A strict-correlation bound on the ground state of five electrons hopping on 7 sites in a row

A finite lattice model has five spin-½ electrons, at most two per site. The sites are at A 0, B 1, C 2, D 3, E 4, F 5, G 6. The Coulomb pair energy 36/r is rounded to w = 36, 18, 12, 9, 7, 6 at distances r = 1, 2, 3, 4, 5, 6. A pair on one site has w = 70. A uniform field, adding 4 per unit of the first coordinate, gives the rounded site energies v = A 0, B 4, C 8, D 12, E 16, F 20, G 24. With n_i counting the particles on site i, the Hamiltonian is Ĥ = T + Σ v_i n_i + W, where W is the total repulsion and T hops with amplitude −t = −15 along the bonds AB, BC, CD, DE, EF, FG. E₀ is its lowest eigenvalue.

Bounds are rounded outwards (lower ones down, upper ones up). Gaps come from the printed numbers.

The pair energies are
   A  B  C  D  E  F  G
A 70 36 18 12  9  7  6
B    70 36 18 12  9  7
C       70 36 18 12  9
D          70 36 18 12
E             70 36 18
F                70 36
G                   70

Upper bounds. Without hopping, a best configuration (list of occupied sites) is ABCEG, with repulsion 36 + 18 + 9 + 6 + 36 + 12 + 7 + 18 + 9 + 18 = 169 and site energy 52, so E₀ ≤ 221. A trial vector from diagonalizing 735 states of least |S_z| gives E₀ ≤ 148.56, with ⟨n⟩ = A 1.09, B 0.75, C 0.52, D 0.64, E 0.56, F 0.61, G 0.83. Gaps are relative to the 72.44 that hopping gains.

Lower bounds. For any potential u, Ĥ = (T + Σ (v_i + u_i) n_i) + (W − Σ u_i n_i). The first part describes free fermions, and is at least the sum of its lowest filled levels, which are rounded down here. The second is classical, and is at least its minimum over the 266 configurations.
1. Take u = 0. The filled levels sum to −2·19.71 − 2·9.12 + 0.90 = −56.76. The classical minimum is 161, at ABDFG. So E₀ ≥ 104.24 (gap 61%).
2. Take u = −v, which leaves bare hopping. The filled levels sum to −2·27.72 − 2·21.22 − 11.49 = −109.37. The classical minimum is 169 + 52 = 221, at ABCEG (tied with ABDFG). So E₀ ≥ 111.63 (gap 51%).
3. Take the mean field of the trial occupations, Σ_{j≠i} w_ij ⟨n_j⟩ + 35⟨n_i⟩, rounded and shifted: u = (11, 29, 28, 24, 23, 19, 0). The filled levels sum to 2·1.29 + 2·9.77 + 16.68 = 38.80. The classical minimum is 169 − 91 = 78, at ABCEG (tied with ABDFG). So E₀ ≥ 116.80 (gap 44%).
4. Maximize over u, which is Kohn–Sham theory with the strictly correlated functional, and round: u = (20, 22, 27, 24, 26, 21, 0). The filled levels sum to 2·3.03 + 2·11.37 + 18.15 = 46.95. The classical minimum is 169 − 95 = 74, at ABCEG (tied with ABDEG, ABDFG and ACDFG). So E₀ ≥ 120.95 (gap 38%).

Before u is rounded, mixtures of the free ground states and of the classical minima share one density, A 1.00, B 0.87, C 0.54, D 0.59, E 0.41, F 0.59, G 1.00 (uncertified). The determinant of the filled levels is itself a trial state, with energy at most 163.4. The gap of 27.61 has two sources: the trial vector lies 9.70 above step 4's sum of levels and 17.91 above its classical minimum. Eight of the vector's likeliest configurations are
configuration | repulsion W | Σu | W − Σu above its minimum | probability
ABDFG | 161 | 87 | 0 | 0.115
ABDEG | 166 | 92 | 0 | 0.113
ABCEG | 169 | 95 | 0 | 0.081
ABCFG | 176 | 90 | 12 | 0.054
ACDFG | 166 | 92 | 0 | 0.038
ABDEF | 193 | 113 | 6 | 0.035
ABCEF | 193 | 116 | 3 | 0.031
AACEG | 181 | 93 | 14 | 0.029

Changing the hopping, with u optimized anew and each gap relative to that hopping's gain:
t | E₀ ≥, with u = 0 | E₀ ≥, best u | E₀ ≤ | gap
1 | 176.5 | 214.37 | 219.51 | 345%
2 | 175.0 | 207.75 | 216.82 | 217%
8 | 149.3 | 168.00 | 190.02 | 71%
15 | 104.2 | 120.95 | 148.56 | 38%
20 | 69.6 | 87.11 | 116.29 | 28%
80 | −363.6 | −337.71 | −306.31 | 6.0%